Exactly solvable pieces for the spin-2 Heisenberg model on the J₁–J₂ triangular lattice, J = (−1, 2/3)

Spins 2 sit on the infinite J₁–J₂ triangular lattice. Its 2D cell has one site (A), and A(1,0) is A shifted by (1,0) cells. Each cell's six bonds form two symmetry classes:
class 1, J₁ = −1: A–A(1,0), A–A(0,1), A–A(1,−1) (first neighbours, making a connected net)
class 2, J₂ = 2/3: A–A(1,1), A–A(2,−1), A–A(1,−2) (second neighbours, making separate nets)
H = Σ J Sᵢ·Sⱼ counts each bond once, with ħ = 1. Bound the ground-state energy per site, e.

Decimal bounds are rounded outwards (lower ones down, upper ones up). Gaps and percentages come from the printed numbers.

Let cₖ be the mean of ⟨S·S⟩ over class k. The classes have 3 and 3 bonds per site, so e = −3c₁ + 2c₂. An operator inequality on a small piece, averaged over its symmetry copies, constrains c₁ and c₂ in any state. Minimizing e under such constraints gives a lower bound. A piece's sites are numbered as listed, and a sum of spins shares its letter with its quantum number.

Single bonds allow −6 ≤ c₁, c₂ ≤ 4, so e ≥ −24, with the optimum c = (4, −6).

Stars.
(a) On the six-arm star {A, A(1,1), A(−1,−1), A(2,−1), A(−2,1), A(1,−2), A(−1,2)}, K = S₂+…+S₇ and T = S₁+K give S₁·K = (1/2)T(T+1) − (1/2)K(K+1) − 3, with minimum −26 at (K, T) = (12, 10) (next −24 at (11, 9), then −22 at (10, 8)). Its six bonds of class 2 give 6c₂ ≥ −26, which the last optimum's −36 violates.
By c₁ ≤ 4 and (a), e = 3(−c₁) + (1/3)(6c₂) ≥ −12 − 26/3 = −62/3, now at c = (4, −13/3).

Simplices.
(b) On the triangle {A, A(1,1), A(−1,2)}, T = S₁+S₂+S₃ gives S₁·S₂ + S₁·S₃ + S₂·S₃ = (1/2)T(T+1) − 9, with minimum −9 at T = 0 (next −8 at 1, then −6 at 2). Its three bonds of class 2 give 3c₂ ≥ −9, which the last optimum's −13 violates.
By c₁ ≤ 4 and (b), e = 3(−c₁) + (2/3)(3c₂) ≥ −12 − 6 = −18, now at c = (4, −3).

Complete multipartite pieces.
(c) On the square {A, A(1,1), A(2,−1), A(−1,2)} (opposite corners first), K = S₁+S₂, L = S₃+S₄ and T = K+L give K·L = (1/2)T(T+1) − (1/2)L(L+1) − (1/2)K(K+1), with minimum −20 at (K, L, T) = (4, 4, 0) (next −19 at (4, 4, 1)). Its four bonds of class 2 give 4c₂ ≥ −20, which the last optimum's −12 satisfies.
They gain nothing, as c = (4, −3) still satisfies all 9 inequalities kept for these pieces. The others aren't listed here.

Pieces with weighted inner bonds.
(d) On the tetrahedron {A, A(1,0), A(0,−1), A(−1,1)}, K = S₂+S₃+S₄ and T = S₁+K give −3S₁·K + 2(S₂·S₃ + S₂·S₄ + S₃·S₄) = −(3/2)T(T+1) + (5/2)K(K+1) − 9, with minimum −24 at (K, T) = (2, 4) and (3, 5) (next −22 at (1, 3) and (4, 6), then −18 at (0, 2) and (5, 7)). Its bonds 1–2, 1–3, 1–4 (class 1) and 2–3, 2–4, 3–4 (class 2), counted with their weights, give −9c₁ + 6c₂ ≥ −24, which the last optimum's −54 violates.
By (d), e = (1/3)(−9c₁ + 6c₂) ≥ −8, now at c = (2, −1).

Trial states give upper bounds.
Point the spins in a plane, and turn them by 0° and 285° per cell along the two axes. Then c₁ = (4/3)cos 0° + (8/3)cos 75° and c₂ = (8/3)cos 75° + (4/3)cos 150°, so e ≤ −6.9995.

Each row keeps the pieces above it, except in the last column. Gaps run from the exact fractions above to the −6.9995 of the coplanar state, relative to its magnitude.
pieces added | inequalities kept for these pieces (the strongest for each left side) | e ≥ | gap | e ≥ from these and single bonds
single bonds | 4 | −24.0000 | 243% | −24.0000
stars | 7 | −20.6667 | 195% | −20.6667
simplices | 5 | −18.0000 | 157% | −18.0000
complete multipartite pieces | 9 | −18.0000 | 157% | −22.0000
pieces with weighted inner bonds | 625 | −8.0000 | 14% | −8.0000
The last column also rests on:
  for complete multipartite pieces, e = 3(−c₁) + (1/2)(4c₂) ≥ −12 − 10 = −22
Of the inequalities kept in all rows together, 642 aren't printed above, as no bound in the table needs them.

So −8.0000 ≤ e ≤ −6.9995. With e ≤ −6.9995, the inequalities above force c₁ ≥ 0.333; −3.000 ≤ c₂ ≤ 2.501.

Varying J₂ alone also uses:
  −3c₁ + 3c₂ ≥ −10, from weights 1 (2–3, 2–4, 3–4) and −1 (1–2, 1–3, 1–4) on the tetrahedron {A, A(1,0), A(0,−1), A(−1,1)}
  −6c₁ + 3c₂ ≥ −15, from weights 1 (2–3, 2–4, 3–4) and −2 (1–2, 1–3, 1–4) on the tetrahedron {A, A(1,0), A(0,−1), A(−1,1)}
  −9c₁ + 3c₂ ≥ −24, from weights 1 (2–3, 2–4, 3–4) and −3 (1–2, 1–3, 1–4) on the tetrahedron {A, A(1,0), A(0,−1), A(−1,1)}
  −15c₁ + 6c₂ ≥ −38, from weights 2 (2–3, 2–4, 3–4) and −5 (1–2, 1–3, 1–4) on the tetrahedron {A, A(1,0), A(0,−1), A(−1,1)}
  24c₂ ≥ −60, from weights 3 (1–2, 1–3, 1–4, 1–5, 1–6, 1–7) and 2 (2–3, 4–5, 6–7) on the three-triangle windmill {A, A(1,1), A(2,−1), A(−1,−1), A(1,−2), A(−2,1), A(−1,2)}
The bound is then a broken line:
J₂ | optimal c | e ≥
0 to 1/3 | (4, 4) | −12 + 12J₂
1/3 to 2/5 | (10/3, 2) | −10 + 6J₂
2/5 to 1/2 | (8/3, 1/3) | −8 + J₂
1/2 to 2/3 | (2, −1) | −6 − 3J₂
2/3 to 1 | (4/3, −2) | −4 − 6J₂
1 to 2 | (5/6, −5/2) | −5/2 − (15/2)J₂
From J₂ = 0 to 1/3 the bound equals the energy of the fully polarized state, which is therefore a ground state there.